Making a bootstrap see the offset charge of a circuit of four Josephson junctions on three islands

Superconducting islands 1, 2 and 3 and the ground, 0, are joined by the junctions 1–0, 1–2, 1–3 (two pairs at a time, flux phase π) and 3–0 (two pairs at a time). A junction of the default area, 1, has capacitance C and Josephson energy 0.5, in units of e²/2C. A further capacitance C joins each of 1–0, 2–0 and 3–0. H = 4(n − g)ᵀc⁻¹(n − g) + V, where c is the capacitance matrix in units of C, nⱼ = −i ∂/∂φⱼ counts Cooper pairs, with no cut-off, the offset charges are g = (0.4, 0.75, 0.75), and
  V = −0.5 cos φ₁ − 0.5 cos(φ₁ − φ₂) − 0.5 cos 2φ₃ + 0.5 cos(2φ₁ − 2φ₃).
Bound the ground energy E₀.

Bounds, including those on the charging energy, ε and the shift, are rounded outwards (lower ones down, upper ones up). Gaps and percentages come from the printed numbers.

Here c = [4, −1, −1; −1, 2, 0; −1, 0, 3], so the charging energy at g = 0 is (24n₁² + 24n₁n₂ + 16n₁n₃ + 44n₂² + 8n₂n₃ + 28n₃²)/19. With the offsets it is (600n₁² + 600n₁n₂ + 400n₁n₃ + 1100n₂² + 200n₂n₃ + 700n₃² − 1230n₁ − 2040n₂ − 1360n₃ + 1521)/475. With uⱼ = exp(iφⱼ), n − g has the same commutators as n, so squares alone can't prove more than the ground energy at g = 0. But charges are integers, which makes each of these products P nonnegative:
  n₁(n₁ − 1), n₂(n₂ − 1), n₃(n₃ − 1), (n₁ + n₂ − 1)(n₁ + n₂ − 2), (n₁ + n₃ − 1)(n₁ + n₃ − 2), (n₂ + n₃ − 1)(n₂ + n₃ − 2), (n₁ − n₃)(n₁ − n₃ + 1), (n₁ − n₂)(n₁ − n₂ + 1), (n₂ − n₃)(n₂ − n₃ − 1), (n₁ + n₂ + n₃ − 1)(n₁ + n₂ + n₃ − 2)

Subtracting
  0.2n₁(n₁ − 1) + 0.7n₂(n₂ − 1) + 0.5n₃(n₃ − 1)
leaves the charging energy (1010n₁² + 1200n₁n₂ + 800n₁n₃ + 1535n₂² + 400n₂n₃ + 925n₃² − 2270n₁ − 3415n₂ − 2245n₃ + 3042)/950, which is at least 0.2205 for all real n. Its offset can only raise the energy, so E₀ ≥ 0.2205 + min ε, where ε is the local energy of any exp F under (202n₁² + 240n₁n₂ + 160n₁n₃ + 307n₂² + 80n₂n₃ + 185n₃²)/190 + V. Take
  F = 0.26 cos φ₁ + 0.27 cos(φ₁ − φ₂) + 0.11 cos 2φ₃ − 0.09 cos(2φ₁ − 2φ₃)
  ∂₁F = −0.26 sin φ₁ − 0.27 sin(φ₁ − φ₂) + 0.18 sin(2φ₁ − 2φ₃)
  ∂₂F = 0.27 sin(φ₁ − φ₂)
  ∂₃F = −0.22 sin 2φ₃ − 0.18 sin(2φ₁ − 2φ₃)
  ε = (−495741 − 849600 cos φ₁ − 115128 cos φ₂ + 219712 cos 2φ₁ − 447400 cos(φ₁ − φ₂) − 272000 cos 2φ₃ + 115128 cos(2φ₁ − φ₂) + 91520 cos(φ₁ + 2φ₃) + 22672 cos(φ₁ − 2φ₃) + 265600 cos(2φ₁ − 2φ₃) + 196101 cos(2φ₁ − 2φ₂) + 40824 cos(φ₁ + φ₂ − 2φ₃) + 47520 cos(φ₁ − φ₂ + 2φ₃) − 47520 cos(φ₁ − φ₂ − 2φ₃) + 89540 cos 4φ₃ − 114192 cos(3φ₁ − 2φ₃) − 40824 cos(3φ₁ − φ₂ − 2φ₃) − 83160 cos(2φ₁ − 4φ₃) + 73548 cos(4φ₁ − 4φ₃))/3800000
A sum of squares proves ε ≥ −0.47, so E₀ ≥ −0.2495. On the charge states (−1, 1, 1), (−1, 2, 1), (0, 0, 1), (0, 1, 1), (1, 0, 1), (1, 1, 1),
  H = [951/475, 0, −0.25, −0.25, 0, 0; 0, 1811/475, 0, −0.25, 0, 0; −0.25, 0, 861/475, 0, −0.25, 0; −0.25, −0.25, 0, 121/475, −0.25, −0.25; 0, 0, −0.25, −0.25, 631/475, 0; 0, 0, 0, −0.25, 0, 491/475],
and the vector (0.14, 0.07, 0.05, 1, 0.21, 0.26) gives E₀ ≤ 0.086.

Level L imposes ⟨O†O⟩ ≥ 0 on products of up to L of V's exponentials, or up to L − 1 and one charge, and ⟨O†PO⟩ ≥ 0 on products of up to L − 1. The duals are checked exactly. The gap is the distance to the best upper bound, relative to the shift E₀(g) − E₀(0) ≈ 0.222.

L | free moments | lower bound without P | with P | gap | seconds
1 | 39 | −0.32 | −0.18 | 0.99 | 0.05
2 | 375 | −0.1853 | 0.0333 | 0.033 | 8

A trial state with all |nⱼ| ≤ 9 gives E₀ ≤ 0.0406. At g = 0, the last bound without P and a similar trial state put E₀(0) in [−0.1853, −0.1819], so the shift lies in [0.2152, 0.2259]. At level 2 the heaviest term with P is about 0.94 O†PO, with P = n₂(n₂ − 1) and O ≈ 1 − 0.1u₁ + 0.1u₁⁻¹ − 0.1u₁⁻¹u₂, rounded to tenths and without any smaller terms.

kept at level 2 (selected cases) | lower bound | part of the full gain
no P | −0.1853 | 0%
only ⟨P⟩ ≥ 0 | −0.0307 | 70.7%
only single islands' P | 0.0326 | 99.7%
only P = n₁(n₁ − 1) | −0.0962 | 40.8%
only P = n₂(n₂ − 1) | −0.0739 | 51.0%
only P = n₃(n₃ − 1) | −0.1039 | 37.2%
only P = (n₁ + n₂ − 1)(n₁ + n₂ − 2) | −0.1692 | 7.4%
only P = (n₁ + n₃ − 1)(n₁ + n₃ − 2) | −0.1730 | 5.6%
only P = (n₂ + n₃ − 1)(n₂ + n₃ − 2) | −0.0415 | 65.8%
only P = (n₁ + n₂ + n₃ − 1)(n₁ + n₂ + n₃ − 2) | −0.1796 | 2.6%
everything | 0.0333 | 100%

The last optimum without P has ⟨n⟩ = g, and its least ⟨P⟩ is ⟨(n₂ + n₃ − 1)(n₂ + n₃ − 2)⟩ = −0.20, which no integer charge allows.

As the first offset varies, with the products P shifted to follow it:

g₁ | E₀, from level 2 and a trial state
0 | [0.0478, 0.0553]
0.2 | [0.0077, 0.0130]
0.6 | [0.1096, 0.1169]
0.8 | [0.1248, 0.1319]